Sturmian bounds for H₆⁵⁺ as a piece of the face-centred cubic lattice

Nuclei 1–6, each of charge 1, are fixed at (0,0,1), (1,1,1), (1,2,0), (1,2,2), (2,2,1) and (3,3,1), in units of 1/√2. An electron in ℝ³, at distances r₁, …, r₆ from them, has H = −½Δ − 1/r₁ − … − 1/r₆ in atomic units. We enclose its ground energy E.

Bounds are rounded outwards (lower ones down, upper ones up), and the ratios Mv/v up for E's lower bound and down for its upper one. Gaps and percentages of −E come from the printed bounds.

The point group C₂v makes the sites within {1,6}, {2,5} and {3,4} equivalent. The table gives the distances Rᵢⱼ, the potential of the other charges Zⱼ, and ⟨H⟩ (rounded up) in each nucleus's own 1s orbital. Distances, overlaps and matrices are shown rounded, but used unrounded.
site | to 1 | to 2 | to 3 | to 4 | to 5 | to 6 | Σ Zⱼ/Rᵢⱼ | 1s energy
1 | 0 | 1 | 1.73 | 1.73 | 2 | 3 | 2.99 | −3.08
2 | 1 | 0 | 1 | 1 | 1 | 2 | 4.50 | −3.88
3 | 1.73 | 1 | 0 | 1.41 | 1 | 1.73 | 3.86 | −3.62
Site 2 gives E ≤ −3.88, and merging all 6 units of charge gives E ≥ −18.

In the inner product of −½Δ + k²/2, k/rᵢ = Σₙ Pᵢₙ/n, where Pᵢₙ projects on the n² Sturmians of shell n about site i (hydrogen orbitals, all with exponent k). So H ≥ −k²/2 exactly when K = Σ ZᵢPᵢₙ/n is at most k (Birman–Schwinger). Past shell N, replacing 1/n by 1/(N+1) raises K and gives a lower bound on E, while replacing it by 0 gives an upper bound. As Σₙ Pᵢₙ = 1, either leaves a finite matrix.

For N = 1, K ≤ 3 + ½Σ ZᵢPᵢ₁, and that sum's nonzero eigenvalues are those of Mᵢⱼ = S(Rᵢⱼ)Zⱼ, with the overlap S(R) = (1+kR)e^(−kR). For a positive v, the top one lies between the least and greatest (Mv)ᵢ/vᵢ (Collatz–Wielandt). At k = 3.7, S(1) = 0.116, S(1.41) = 0.033, S(1.73) = 0.012, S(2) = 0.0051 and the rest are under 0.0005. Here are M, with its columns summed over equivalent sites, and a v:
M | 1,6 | 2,5 | 3,4 | v | Mv/v
1 | 1.000 | 0.121 | 0.024 | 2 | 1.280
2 | 0.121 | 1.116 | 0.232 | 4 | 1.352
3 | 0.024 | 0.232 | 1.033 | 3 | 1.360
So K ≤ 3 + 1.360/2 ≤ 3.7, and E ≥ −6.845.
For the upper bound, K ≥ Σ ZᵢPᵢ₁. At k = 2.15, S(1) = 0.367, S(1.41) = 0.193, S(1.73) = 0.114, S(2) = 0.072 and S(3) = 0.012. Here are M, with its columns summed over equivalent sites, and a v:
M | 1,6 | 2,5 | 3,4 | v | Mv/v
1 | 1.012 | 0.439 | 0.228 | 3 | 2.269
2 | 0.439 | 1.367 | 0.734 | 6 | 2.197
3 | 0.228 | 0.734 | 1.193 | 5 | 2.210
So K reaches 2.197 ≥ 2.15, and E ≤ −2.31125.

More shells, with k tuned, give these bounds in interval arithmetic. Only functions invariant under C₂v are needed, as the ground state is positive.
N | functions | tail 6/(N+1) | lower | upper | gap/(−E) | time
1 | 3 | 3 | −6.76 | −2.38 | 90% | 60 ms
2 | 12 | 2 | −5.21 | −3.72 | 30% | 50 ms
3 | 30 | 3/2 | −4.97 | −4.48 | 10% | 40 ms
4 | 60 | 6/5 | −4.92 | −4.77 | 3.1% | 60 ms
6 | 168 | 6/7 | −4.897 | −4.871 | 0.53% | 0.1 s
8 | 360 | 2/3 | −4.892 | −4.881 | 0.23% | 0.4 s
12 | 1092 | 6/13 | −4.8894 | −4.8857 | 0.076% | 3.6 s
14 | 1680 | 2/5 | −4.8890 | −4.8865 | 0.051% | 8.8 s
From N = 8 to 14 the gap falls like N^−2.6. The upper bound passes site 2's −3.88 by N = 3. An uncertified Ritz calculation in 294 Gaussians gives −4.8880.

A cut only misprices the weight beyond it. Here, uncertified, are the N = 14 trial state's weights ⟨Pᵢₙ⟩ in percent, the Gaussians' ⟨1/rᵢ⟩ = −∂E/∂Zᵢ, and the same derivative of the N = 2 lower bound.
site | n=1 | 2 | 3 | 4 | 5 | n>5 | ⟨1/rᵢ⟩ | at N=2
1 | 3.9 | 16.7 | 34.3 | 29.4 | 10.2 | 5.5 | 0.689 | 0.890
2 | 40.8 | 41.4 | 15.1 | 1.2 | 0.6 | 0.9 | 1.36 | 1.54
3 | 23.4 | 43.2 | 28.0 | 3.3 | 1.0 | 1.1 | 1.13 | 1.28
So ⟨−½Δ⟩ ≈ −4.888 + 2×0.689 + 2×1.36 + 2×1.13 ≈ 1.5. Cutting only some sites from 8 shells to 2 drops the lower bound from −4.892 to −5.112 for {1,6} (4.5% of −E), −4.924 for {3,4} (0.65%) and −4.911 for {2,5} (0.39%).

Changing the charge of {3,4}, at N = 8:
charge | E
0.25 | [−3.3227, −3.3136]
0.5 | [−3.8181, −3.8094]
0.75 | [−4.3411, −4.3320]
1 | [−4.892, −4.881]
1.25 | [−5.472, −5.458]
1.5 | [−6.082, −6.062]
E is concave in it, with slope −2⟨1/r₃⟩. So the chords from 1 to 0.75 and 1.25 prove 1.0 ≤ ⟨1/r₃⟩ ≤ 1.19.